Second-order bounds on the dipole moment μ_y of CH₂CHCHCHCHNH

C₅H₇N is the planar all-trans zigzag CH₂–CH–CH–CH–CH–NH, numbered 1 to 6 in that order. Its chain bonds lie in the yz plane at ±30° to +y, with the even atoms towards +z, and all its angles are 120°, with the zigzag continued by the H on N6. It has C1–C2 = 1.35, C2–C3 = 1.46, C3–C4 = 1.36, C4–C5 = 1.46, C5–N6 = 1.28, C–H = 1.09 and N–H = 1.01 Å. Ĥ is the Coulomb Hamiltonian of 6 π electrons (38 more are frozen) in 6 orbitals: π₁² π₂² π₃² of Hartree–Fock (RHF) in cc-pVDZ, and the 3 virtual π combinations closest to the STO-3G space. Its rounded integrals define a finite-basis problem, not the continuum one. Energies are in Eh, with totals counted from E(RHF) = −247.825 Eh. The Fock levels are π₁ −0.484 (27% on C5), π₂ −0.423 (29% on C2), π₃ −0.312 (27% each on C1 and C4), π₄ 0.165 (23% on C3), π₅ 0.303 and π₆ 0.401 (27% each on C3 and C4). Percentages are uncertified weights of orbitals on atoms and, below, of vectors in excitations i → a of the RHF determinant (only the largest are listed).

ψ is the lowest of 175 ¹A′ states (in Cs), and A is the dipole moment μ_y, Σqy over all charges q, about the centre of nuclear charge (in D). Operators are projected on these states. Enclose ⟨A⟩ in ψ with a width quadratic in the error of the trial states φ: the normalized Møller–Plesset wavefunctions through a given order. A sharp floor under the second level may be used. Bounds are rounded outwards. Widths are taken from the printed bounds; other table entries, intermediate steps and diagnostics use unrounded values.

As exceptions, shares of the width and ratios quoted in the text come from the printed numbers. The bound s on the sine of φ's angle to ψ is rounded up.

The one-electron matrix of A has the rounded eigenvalues −14.2, −9.1, −2.8, 2.6, 9, 14.4, and the frozen electrons add 0.5. Filling the unrounded ones from either end with 3 pairs gives A₋ = −52 ≤ A ≤ A₊ = 53. The second ¹A′ level (24% π₃² → π₄²), rounded down, is β = 0.222. A verified Cholesky factorization of Ĥ − β plus a rank-one term proves that only ψ lies below it (this step needs the whole matrix, and is not timed below). Let E and a be the means in φ, r = (Ĥ − E)φ, σ = ‖r‖ and f = (A − a)φ. By Temple and Eckart, the sine of φ's angle to ψ is at most s = σ/√(σ² + (β − E)²).

For x ⊥ φ, subtracting [Ĥ, |x⟩⟨φ| − |φ⟩⟨x|] from A leaves ⟨A⟩ unchanged since ψ is an eigenstate (the hypervirial theorem). In φ, the mean becomes a′ = a − 2⟨r, x⟩ and the spread ρ = ‖f − Kx‖, where K is Ĥ − E projected off φ. Splitting ψ along and across φ then puts ⟨A⟩ between a′ ∓ 2sρ + s²(A∓ − a′ ∓ 2σ‖x‖), and solving Kx ≈ f removes the term linear in s.

Order 4 has E = −0.0793 and σ = 0.01923, so s = 0.01923/√(0.01923² + 0.3013²) ≈ 0.0637. It has a = −0.727, ‖f‖ = 6.755 and ⟨r, f⟩ = −0.00821. On f, K has mean 0.37342 and root mean square 0.37836, so the best multiple is x = (0.37342/0.37836²) f = 2.61 f, with ρ = 6.755×√(1 − (0.37342/0.37836)²) ≈ 1.09. With x minimizing ρ among m vectors f, Kf, …:
m | ms | ρ | ‖x‖ | a′ | 2sρ | lower | upper
0 | – | 6.76 | 0 | −0.727 | 0.860 | −1.8 | 0.4
1 | 1 | 1.09 | 17.6 | −0.684 | 0.139 | −1.04 | −0.32
2 | 4 | 0.416 | 18.3 | −0.677 | 0.0530 | −0.95 | −0.40
4 | 8 | 0.0717 | 18.5 | −0.676 | 0.00914 | −0.90 | −0.44
8 | 11 | 0.00576 | 18.5 | −0.676 | 0.000733 | −0.89 | −0.45
16 | 15 | 2.02×10⁻⁵ | 18.5 | −0.676 | 2.57×10⁻⁶ | −0.89 | −0.45

At m = 4 the bounds are −0.676 − 0.00914 − 0.00406×(51.3 + 0.71) and −0.676 + 0.00914 + 0.00406×(53.7 + 0.71). The two terms in ρ are then 4.0% of the width, against 78% at m = 0. The last x is 88% π₃ → π₄, and its largest contributions to a′ − a are 0.0080 (π₃ → π₄), 0.0044 (π₂² π₃ → π₄ π₅²) and 0.0038 (π₂ π₃ → π₄²).

Diagonalization gives −0.6762, from which these errors are counted. Each row uses the first m within 15% of its best width, and the last column divides its width by 0.491, the distance from RHF's −1.167 to the uncertified true −0.676 (A₋ or A₊ marks a bound no better than that):
φ | dimension | σ | s | error of a | of the last a′ | width at m = 0 | m used | lower | upper | relative width
RHF | 1 | 0.241 | 0.736 | −0.49 | 0.16 | 82 | 0 | −41 | 41 | 170
order 1 | 55 | 0.113 | 0.370 | −0.45 | 0.049 | 26 | 2 | −9 | 8 | 35
order 2 | 165 | 0.0607 | 0.201 | −0.27 | 0.013 | 10 | 2 | −3.1 | 1.9 | 10
order 3 | 175 | 0.0343 | 0.114 | −0.13 | 0.0021 | 4.6 | 4 | −1.4 | 0.1 | 3.1
order 4 | 175 | 0.0192 | 0.0637 | −0.051 | 3.7×10⁻⁵ | 2.2 | 4 | −0.90 | −0.44 | 0.94
order 6 | 175 | 0.00560 | 0.0186 | 0.0015 | −3.5×10⁻⁵ | 0.54 | 4 | −0.696 | −0.655 | 0.084
order 8 | 175 | 0.00152 | 0.00504 | 0.0037 | −1.8×10⁻⁶ | 0.15 | 8 | −0.6776 | −0.6748 | 0.0057

For RHF the commutator gains less than 15%. From order 1 to order 8, s falls 73-fold, the plain width 170-fold and the corrected one 6100-fold. The RHF value, −1.16747, is first excluded by order 4, and order 8 proves that correlation in this space raises ⟨A⟩ by 0.4898 to 0.4927 D. ⟨A⟩ is negative, as order 4 is the first to prove. Of the uncertified shift, 0.491, changes of occupation (chiefly π₁ −0.054, π₂ −0.068, π₃ −0.101, π₄ +0.111 and π₅ +0.067) supply −0.038. The other 0.529 is off-diagonal, A_pq times the density matrix, with its largest terms from π₃–π₄ (2×5.56×0.0268 ≈ 0.30), π₁–π₂ (2×7.88×0.00682 ≈ 0.11) and π₂–π₃ (2×7.82×0.00648 ≈ 0.10).

Changing C5–N6 from 1.28 Å, with new orbitals, order 8 gives:
C5–N6 | RHF | range | s | m | ρ | a′ | lower | upper
1.10 Å | −0.33 | [−51, 53] | 0.0035 | 8 | 0.0028 | −0.0963 | −0.0969 | −0.0956
1.40 Å | −1.7 | [−53, 53] | 0.0072 | 8 | 0.0037 | −0.9464 | −0.9491 | −0.9435
1.50 Å | −2.16 | [−53, 54] | 0.0096 | 8 | 0.0039 | −1.094 | −1.0993 | −1.0892

So ⟨A⟩ falls at each step from 1.10 Å to 1.50 Å.